Four bosons in a double well, in one dimension

Four bosons (ħ = m = 1) move in the continuum on the whole line, in the potential v(x) = −5/cosh²(x + 1) − 5/cosh²(x − 1). They have the softened dipolar repulsion w(r) = 2/(r² + 1)^(3/2). E is the lowest level, and E′ the second level.

Bounds, including those on v, orbital energies and Onsager's cost, are rounded outwards (lower ones down, upper ones up). Gaps and the percentage recovered come from the printed numbers.

Cutting the line at ±12 with Neumann conditions can only lower E, and v ≥ −0.001 outside. With one, two, three or four particles out there, their repulsion dropped and the rest bounded as below, the energy is at least −11.173 − 0.001 = −11.174, −8.288 − 2 × 0.001 = −8.290, −4.529 − 3 × 0.001 = −4.532 or −4 × 0.001 = −0.004. So a lower bound for |x| < 12 holds on the whole line, up to −11.174.

Inside the cuts, orbitals 1 to 5 have energies of at least −4.529, −3.871, −2.294, −1.114, −0.226. Dropping w gives E ≥ −4 × 4.529 = −18.116.

Onsager: w is positive definite, so the four particles with countercharges 1.6 and 1.6 at −1 and 1 have energy ≥ 0, self-terms included. In place of their repulsion, v gains 1.6w(|x + 1|) + 1.6w(|x − 1|), at a cost of ½(4 + 1.6² + 1.6²)w(0) + 2.56w(2) ≤ 9.578. The new levels inside the cuts give E ≥ −4 × 1.700 − 9.578 = −16.378, recovering 36% of w's effect (about 4.84).

A preliminary trial state gives E ≤ −13.26. Bazley's inequality w ≥ P[P(w + c)⁻¹P]⁻¹P − c holds for any projection P and shift c > 0. If P keeps the orbital products with energy under the cutoff −13.26 + 6c, all others stay at or above −13.26, and a finite matrix gives the bound. Projected singly, the pairs in the orbitals (1,1,1,1), even or odd under exchange, would trade means for harmonic means:
pair | number | ⟨w⟩ | 1/⟨1/(w + 0.05)⟩ − 0.05
(1,1) even | 6 | 0.994 | 0.517
First order is about −18.116 + 6 × 0.994 ≈ −12.152. The cutoff −12.96 keeps 23 states and gives −13.569. The best trial state's main configurations in the first eight orbitals have these uncertified weights.
orbitals | energy | in that matrix's lowest state | in the best trial state
(1,1,1,1) | −4 × 4.529 = −18.116 | 0.5927 | 0.6345
(1,1,1,3) | −3 × 4.529 − 2.294 = −15.881 | 0.1771 | 0.1643
(1,1,2,2) | −2 × 4.529 − 2 × 3.871 = −16.800 | 0.1713 | 0.1523
(2,2,2,2) | −4 × 3.871 = −15.484 | 0.0479 | 0.0274
(1,1,1,5) | −3 × 4.529 − 0.226 = −13.813 | 0.0014 | 0.0041
(1,1,2,4) | −2 × 4.529 − 3.871 − 1.114 = −14.043 | 0.0018 | 0.0038
(1,2,2,3) | −4.529 − 2 × 3.871 − 2.294 = −14.565 | 0.0070 | 0.0029
all others | – | 0.0008 | 0.0107

Rayleigh–Ritz with walls at ±12 gives upper bounds, and gaps are relative to w's effect, 4.84.
c | cutoff | Neumann states | lower | upper | gap | time
0.05 | −12.96 | 23 | −13.57 | −13.22 | 7.2% | 30 ms
0.3 | −11.46 | 60 | −13.39 | −13.24 | 3.1% | 50 ms
0.7 | −9.06 | 167 | −13.310 | −13.272 | 0.79% | 70 ms
1 | −7.26 | 416 | −13.292 | −13.274 | 0.37% | 0.15 s
1.5 | −4.26 | 1303 | −13.2822 | −13.2763 | 0.12% | 1.2 s
So −13.2822 ≤ E ≤ −13.2763. The trial state has ⟨Σw⟩ ≈ 4.09 and largest natural occupations 3.526, 0.434, 0.032, 0.006, with 2.00 and 2.00 particles nearest to x = −1 and 1.

The same method encloses the other states.
state | bound without w (inside the cuts) | main orbitals and weight | lower | upper | minus E
second level | −17.458 | (1,1,1,2), 49% | −12.110 | −12.092 | [1.1663, 1.1902]
third level | −16.800 | (2,2,2,2), 49% | −11.431 | −11.405 | [1.8453, 1.8772]

Other repulsions give:
w | E | E′ − E
0.2/(r² + 1)^(3/2) | [−17.53419, −17.53373] | [0.74879, 0.74991]
0.5/(r² + 1)^(3/2) | [−16.7197, −16.7179] | [0.8638, 0.8681]
1/(r² + 1)^(3/2) | [−15.4757, −15.4719] | [0.9939, 1.0127]
3/(r² + 1)^(3/2) | [−11.386, −11.350] | [1.120, 1.230]